Delsarte–Yudin bounds for 160 particles on the sphere S¹³ with the Gaussian core exp(−2r²)

N = 160 classical particles lie on the unit sphere in ℝ¹⁴, and r is the chord between two. The energy E sums exp(−2r²) over all 12720 pairs, and E₀ is its minimum.

Bounds are rounded outwards (lower ones down, upper ones up). Gaps come from the printed bounds, and shares of the gap are rounded so that they add up.

With t = x·y = 1 − r²/2, a pair has f(t) = exp(4t − 4). The zonal polynomials of S¹³ are P₁ = t, P₂ = (14t² − 1)/13, P₃ = (16t³ − 3t)/13, P₄ = (96t⁴ − 32t² + 1)/65, P₅ = (24t⁵ − 12t³ + t)/13, … By the addition theorem, each structure factor S_k = 1 + (1/80) Σ_pairs P_k(t) is a sum of squares. For h = Σ c_k P_k,
E = 12800 c₀ − 80 h(1) + Σ_pairs (f − h) + 80 Σ_(k≥1) c_k S_k,
so E₀ ≥ 12800 c₀ − 80 h(1) if h ≤ f and c₁, c₂, … ≥ 0.

Where should h touch f? The uniform moments are ⟨t^j⟩ = 0, 1/14, 0, 3/224, 0, … If S₁ to S_m vanished, a particle's 159 partners would have Σ t^j = 160⟨t^j⟩ − 1 = −1, 73/7, −1, 8/7, −1, … up to j = m. Rule m, the Gauss or Radau quadrature for these sums, puts w partners at each root t of a polynomial. As f's derivatives are nonnegative, its Hermite interpolant there is an h ≤ f. Each has c_k ≥ 0, and proves E₀ ≥ 80 Σ w f. The last column is the rule's own 1 + Σ w P_(m+1)(t), which no real configuration can make negative. All entries are calculated from the unrounded t and w.
m | polynomial | t (w) | f(t) | lower bound | S_(m+1)
1 | 159t + 1 | −0.006 (159) | 0.01786 | 227 | −11
2 | (t + 1)(553t − 33) | −1 (9.9), 0.060 (149.1) | 0.0003355, 0.02325 | 277.6 | −11
3 | 1015t² + 91t − 66 | −0.304 (67.67), 0.214 (91.33) | 0.005435, 0.04312 | 344.51 | −0.55
4 | (t + 1)(528t² + 25t − 33) | −1 (0.5), −0.275 (72.78), 0.227 (85.72) | 0.0003355, 0.006102, 0.04549 | 347.51 | 0.81
At m = 5, 656t³ + 1456t² + 59t − 91 has a root outside (−1, 1). Rule 4 has S₆ = 2.3, S₇ = 0.35, S₈ = 1.2, S₉ = 0.56, S₁₀ = 1.6, and nothing negative up to k = 18, so by duality those degrees add nothing.

For an explicit h of degree 4, round the nodes to −1, −0.3, −0.3, 0.2, 0.2 (doubled where h is tangent). Calculated unrounded and shown to 7 decimals, f's divided differences are
order 0: 0.0003355, 0.0055166, 0.0055166, 0.0407622, 0.0407622
order 1: 0.0074016, 0.0220663, 0.0704913, 0.1630488
order 2: 0.0209495, 0.09685, 0.1851151
order 3: 0.0632504, 0.1765301
order 4: 0.0943997
h = 0.0003355 + 0.0074016(t + 1) + 0.0209495(t + 1)(t + 0.3) + 0.0632504(t + 1)(t + 0.3)² + 0.0943997(t + 1)(t + 0.3)²(t − 0.2)
= 0.0180152 + 0.0737476t + 0.1570781t² + 0.19541t³ + 0.0943997t⁴
= 0.0304994 + 0.110387 P₁ + 0.1750772 P₂ + 0.1587706 P₃ + 0.0639165 P₄.
Here f − h = (t + 1)(t + 0.3)²(t − 0.2)² f⁽⁵⁾(ξ)/120 ≥ 0, h(1) = 0.538651 and E₀ ≥ 347.3.

The best of 119 numerical descents has, numerically, 160 inequivalent sites, with t from −0.654 to 0.408. Its verified energy gives 347.51 ≤ E₀ ≤ 350.48. Random positions average 404.85, so the correlation energy (the amount that the upper bound saves) is 54.37. Relative to the correlation energy, the gap is 227% at degree 1, 134% at 2, 11% at 3 and 5.5% at 4.

Of the remaining gap of 2.97, Σ (f − h) supplies 86.1% (all shares are uncertified, and from unrounded values). Here the trial's pairs are assigned to the relaxed optimum's nearest shell in t:
r | partners, relaxed | partners, trial | share of gap
1.243 | 85.7 | 88.04 | 50.7%
1.597 | 72.8 | 70.94 | 35.2%
2.000 | 0.50 | 0.03 | 0.2%
The S_k supply 13.9%. Forbidding P_k at degree 4 adds the last column to the relative gap. A 0 means zero within the solvers' tolerance.
k | c_k | relaxed S_k | trial S_k | share of gap | loss
1 | 0.112 | 0 | 7.5×10⁻⁹ | under 0.1% | 555%
2 | 0.179 | 0 | 0.00010 | 0.1% | 221%
3 | 0.167 | 0 | 0.0033 | 1.5% | 129%
4 | 0.0701 | 0 | 0.065 | 12.3% | 5.5%

No slack term can exceed the gap, so a ground state has S₁ ≤ 2.97/(80c₁) ≤ 0.34, or |Σx| ≤ 7.4.